Lower bounds from smaller clusters, for a biexciton with hole masses 10 and 5 and electron masses 10 and 1

Four point charges move in continuous three-dimensional space, with H = Σ pᵢ²/2mᵢ + Σᵢ<ⱼ qᵢqⱼ/rᵢⱼ and ħ = 1. Particles 1 to 4 have charges +1, −1, +1, −1 and masses 10, 10, 5, 1. E is the bottom of the spectrum, at zero total momentum. Labels such as 12 name groups of particles. Bound E by splitting H.

Bounds are rounded outwards (lower ones down, upper ones up). Gaps, and percentages of them, come from the printed numbers.

If H is split into pieces, E is at least the sum of their ground energies. An attraction −g/r with kinetic energy νk²/2, where the momentum k is conjugate to the separation, has the ground energy −g²/(2ν). An isolated pair has ν = 1/mᵢ + 1/mⱼ:
attracting pairs | g | ν | energy alone
12 | 1 | 0.2 | −2.5
14 | 1 | 1.1 | −5/11
23 | 1 | 0.3 | −5/3
34 | 1 | 1.2 | −5/12

Drop the repulsions (13, 24) and divide each particle's kinetic energy equally among its attractions. Rounded down, the pairs get ν₁₂ = 0.1; ν₁₄ = 0.55; ν₂₃ = 0.15; ν₃₄ = 0.6, so E ≥ −½[1/0.1 + 1/0.55 + 1/0.15 + 1/0.6] ≥ −10.0758. Better, particle 1 gives all to 12; 2 gives all to 12; 3 gives all to 23; 4 gives 0.5 to 14 and 0.5 to 34. Then ν₁₂ = ν₂₃ = 0.2; ν₁₄ = ν₃₄ = 0.5, and E ≥ −½[2 × 1/0.2 + 2 × 1/0.5] = −7.0000.

At zero total momentum p₁ can be eliminated, and any combination Σcₙpₙ with cⱼ − cᵢ = 1 (and c₁ = 0) is conjugate to the separation of i and j. A semidefinite program picks
k₁₂ = p₂ + 0.69p₃ + 0.48p₄, ν₁₂ = 0.1907
k₁₄ = 0.05p₂ + 0.1p₃ + p₄, ν₁₄ = 0.591
k₂₃ = −0.16p₂ + 0.84p₃ + 0.23p₄, ν₂₃ = 0.269
k₃₄ = −0.02p₂ − 0.14p₃ + 0.86p₄, ν₃₄ = 0.605
To three decimals, Σνk² is 0.199p₂² + 0.298p₃² + 1.097p₄² + 0.2p₂·p₃ + 0.202p₂·p₄ + 0.203p₃·p₄, and twice the kinetic energy is 0.2p₂² + 0.3p₃² + 1.1p₄² + 0.2p₂·p₃ + 0.2p₂·p₄ + 0.2p₃·p₄. Unrounded, the latter minus the former is positive semidefinite. So E ≥ −½[1/0.1907 + 1/0.591 + 1/0.269 + 1/0.605] ≥ −6.1532.

A triple can also keep part of a repulsion. Each takes a positive part of the kinetic form, which fixes its three ν (rounded here, with their shares of the isolated values; the rest of each is spent in triples that lack that pair). Its energy is at least inf (hφ)/φ for its Hamiltonian h and any φ > 0 (Barta). Here log φ is a polynomial of 255 terms in compactified distances, and Bernstein expansions verify the infimum. With optimized shares:
124: potential −0.35/r₁₂ − 0.78/r₁₄ + 0.74/r₂₄, with ν₁₂ = 0.07125 (36%), ν₁₄ = 0.35016 (32%), ν₂₄ = 0.14841 (13%). Its pair 14 alone would have −0.8687, and the triple is above −0.87481.
123: potential −0.65/r₁₂ − 0.85/r₂₃ + 0.85/r₁₃, with ν₁₂ = 0.1284 (64%), ν₂₃ = 0.2193 (73%), ν₁₃ = 0.1165 (39%). Its pair 23 alone would have −1.647, and the triple is above −1.66675.
234: potential −0.15/r₂₃ − 0.5/r₃₄ + 0.26/r₂₄, with ν₂₃ = 0.07315 (24%), ν₃₄ = 0.48123 (40%), ν₂₄ = 0.21492 (20%). Its pair 34 alone would have −0.2598, and the triple is above −0.26241.
134: potential −0.22/r₁₄ − 0.5/r₃₄ + 0.15/r₁₃, with ν₁₄ = 0.4978 (45%), ν₃₄ = 0.5933 (49%), ν₁₃ = 0.0042 (1.4%). Its pair 34 alone would have −0.2107, and the triple is above −0.25234.
So E ≥ −0.87481 − 1.66675 − 0.26241 − 0.25234 ≥ −3.0564.

Alternatively, keep all six forces. At each distance R of its nuclei, a hydrogen molecule's electrons lie above the clamped curve W(R), which includes 1/R and is bounded below separately. Let −ε(s) be the resulting lower bound on the nuclear motion sk²/2 + W, so that ε(0) = 1.1746. Let 2 and 4 play the molecule's electrons, with an inverse mass of at least a = 0.1, and keep only the relative motion of 1 and 3, whose inverse masses, rounded down, add up to ν = 0.3. Scaling gives s = ν/a ≥ 3, and E ≥ −ε/a = −1.0118/0.1 ≥ −10.1180. Better, give a share θ of the whole potential to this molecule, with a = 0.1, and the rest to a second, of opposite charges, in which 1 and 3 play the electrons, with inverse mass b = 0.1. What is left lets the nuclei vibrate with s = (0.3 − 2b)/a ≥ 1 and (1.1 − 2a)/b ≥ 9. So E ≥ −1.0118θ²/a − 1.0118(1 − θ)²/b, whose maximum, near θ = 0.500, is at least −5.0590. The value ε = 1.0118 isn't set by the well, but is all that is proved about W beyond R = 170.

From above, the separately calculated fragments 12 + 34 give E ≤ −2.9166, which 200 correlated Gaussians don't improve. Relative to that energy:
pieces | E ≥ | gap | seconds
pairs, equal shares | −10.0758 | 245% | –
pairs, tuned shares | −7.0000 | 140% | –
pairs, mixed momenta | −6.1532 | 111% | 0.02
triples | −3.0564 | 4.8% | 82
one hydrogen molecule | −10.1180 | 247% | –
two hydrogen molecules | −5.0590 | 73% | –
Thus −3.0564 ≤ E ≤ −2.9166, from the row for triples. Triples close 96% of the gap that pairs leave.

The rest is uncertified. The triples' own trial energies add up to −3.0249, so up to about 23% of their gap comes from bounding them, and the rest from the splitting. With the repulsions dropped, the best triples would give about −6.02. The last column is the loss, relative to |E|, of the best splitting without that triple and its copies.
triple | loss without it
124 | 15%
123 | 50%
234 | 4.3%
134 | 3.6%